Moment hierarchy for the mixed-spin (5/2, 2) Heisenberg model on the two-sublattice body-centred cubic lattice

Spins 5/2 (A sites) and 2 (B sites) sit on the infinite body-centred cubic lattice. Its 3D cell has two sites (A, B), and B(−1,0,0) is B shifted by (−1,0,0) cells. Each cell's eight bonds are equivalent, with J = 1: A–B, A–B(−1,0,0), A–B(0,−1,0), A–B(0,0,−1), A–B(−1,−1,0), A–B(−1,0,−1), A–B(0,−1,−1), A–B(−1,−1,−1).
H = Σ J Sᵢ·Sⱼ counts each bond once, with ħ = 1. Bound the ground-state energy per site, e.

Bounds and proved ranges are rounded outwards (lower ends down, upper ends up). Gaps and percentages come from the printed numbers.

Let c be the mean of ⟨S·S⟩ over the bonds. Then e = 4c. Squares give a first bound. Their four-spin terms cancel by S×S = iS, and an unbonded pair is given its extreme S·S.
Let S be B's spin, and L the sum over A, A(1,0,0), A(0,1,0), A(0,0,1), A(1,1,0), A(1,0,1), A(0,1,1), A(1,1,1). For U = −21S − 2L + iS×L and V = 42 + S·L,
  0 ≤ U†·U + V² = 4410 + 205S·L + 10L².
On average S·L = 8c and L² ≤ 420, so 1640c ≥ −8610.
Multiplying by 0.002439 gives e ≥ −20.99979 + R, with the remainder R = 0.00004 c. Since c ≥ −7, R ≥ −0.00028. So e ≥ −21.0001.

Any state bounds e from above. These repeat a unit along the given cell vectors, perhaps with commuting or disjoint gates on top, so that interval arithmetic can evaluate them on the infinite lattice.
optimized unit | repeated by | e ≤
two unentangled spins | (1,0,0) (0,1,0) (0,0,1) | −20 + 10⁻⁶
two spins with 8 commuting gates exp(−iθSᶻSᶻ), one a bond, in local axes | (1,0,0) (0,1,0) (0,0,1) | −20.5632
two 6-site clusters | (1,2,−1) (1,0,1) (1,−1,−1) | −20.1954
two 6-site clusters joined by six 2-site gates | (1,2,−1) (1,0,1) (1,−1,−1) | −20.2708

The matrix ⟨P†Q⟩ over any list of operators is positive semidefinite in every state. A ground state averaged over symmetries keeps its energy, so entries can be equated under translations and 48 point operations, and many vanish or coincide by spin symmetries and time reversal. Optimizing over the remaining entries, or moments, is a semidefinite program, whose dual certificate is verified in interval arithmetic. Lists are centred on A and B, with 1 included, and reach is the sum of an operator's sites' distances from the centre, in bonds. For example, with A, B, B(−1,0,0) as sites 0 to 2, the matrix's real part, summed over components, includes
P \ Q | S₀ | S₁ | S₂ | iS₀×S₁ | iS₀×S₂
S₀ | 35/4 | c | c | −c | −c
S₁ | c | 6 | ⟨S₁·S₂⟩ | c | 0
S₂ | c | ⟨S₁·S₂⟩ | 6 | 0 | c
iS₀×S₁ | −c | c | 0 | 105/2 − c − ⟨(S₀·S₁)²⟩ | (35/4)⟨S₁·S₂⟩ − Re⟨(S₀·S₁)(S₀·S₂)⟩
iS₀×S₂ | −c | 0 | c | (35/4)⟨S₁·S₂⟩ − Re⟨(S₀·S₁)(S₀·S₂)⟩ | 105/2 − c − ⟨(S₀·S₂)²⟩

rung | operators added (how many at each centre) | moments | e ≥ | relative gap to −20.5632 | seconds
1 | Sᵢ to reach 1 (9+9) | 7 | −28.9828 | 41% | <0.1
2 | Sᵢ to reach 2 (35+35) | 22 | −28.9828 | 41% | <0.1
3 | Sᵢ·Sⱼ on bonds to reach 3 (64+64) | 78 | −28.9828 | 41% | 0.1
4 | Sᵢ×Sⱼ on bonds to reach 3 (64+64) | 173 | −21.0229 | 2.2% | 0.4
5 | rank-2 SᵢSⱼ on bonds to reach 3 (64+64) | 173 | −21.0006 | 2.1% | 0.6
6 | products of spins two steps apart to reach 2 (162+162) | 577 | −20.7488 | 0.90% | 2
7 | three-spin products to reach 2 (112+112) | 647 | −20.7422 | 0.87% | 4
8 | Sᵢ to reach 4 (189+189); Sᵢ·Sⱼ on bonds to reach 5 (216+216); rank-2 SᵢSⱼ on bonds to reach 5 (216+216) | 2162 | −20.6944 | 0.64% | 25
Rank 2 is the symmetric traceless part of the tensor product, and pairs two steps apart get all three products. Three-spin products live on connected triples, as Sᵢ(Sⱼ·Sₖ) and Sᵢ·(Sⱼ×Sₖ). The levels of a bond require c ≥ −7, but rungs 1, 2 and 3 have −7.246, −7.246 and −7.246. Rung 4 has −5.256. Here and below, a list inherits the bound of any list that it contains, where that is higher than its own solve gave.

Starting from rung 7's −20.7422, each group of operators is either dropped or extended by one shell, and the extensions' gains were used to choose rung 8:
operators | e ≥ if dropped | next reach (how many) | moments | e ≥ if extended
Sᵢ | −20.9908 | 3 (91+91) | 777 | −20.7240
Sᵢ·Sⱼ on bonds | −20.7585 | 5 (216+216) | 954 | −20.7413
Sᵢ×Sⱼ on bonds | −20.8486 | 5 (216+216) | 1249 | −20.7258
rank-2 SᵢSⱼ on bonds | −20.7423 | 5 (216+216) | 1556 | −20.7422
products of spins two steps apart | −20.8457 | not run | – | –
three-spin products | −20.7488 | 3 (336+336) | 1416 | −20.7287
Dropping Sᵢ costs most, 0.2486 or 139% of that rung's gap. Of the extensions that were run, that of Sᵢ gains most, 0.0182 or 10% of that rung's gap. Adding Sᵢ×Sⱼ on bonds gained 7.9599 at first, but only 0.1064 of that is lost by dropping them now.

Rung 8 raises the −21.0001 worked out above to −20.6944, with a separate certificate that isn't printed. So −20.6944 ≤ e ≤ −20.5632, which is 0.5632 to 0.6944 below the unentangled state's −20. Quantum Monte Carlo on 1024 sites at temperature 1/20 gives an uncertified −20.6571 ± 0.0035, 28% of the way from the lower bound to the upper. Minimizing and maximizing a mean under rung 7 and e ≤ −20.5632 bounds it too.
symmetry-averaged mean | rung 8, uncertified | proved range
S·S on A–A(1,0,0) (2 steps) | 6.153 | 5.908 to 6.241
S·S on A–A(1,1,0) (2 steps) | 6.099 | 5.878 to 6.235
S·S on A–B(1,0,0) (3 steps) | −4.842 | −5.057 to −4.562
S·S on A–B(1,1,0) (3 steps) | −4.820 | −5.101 to −4.450
S·S on A–A(2,0,0) (4 steps) | 6.063 | ≥ 5.463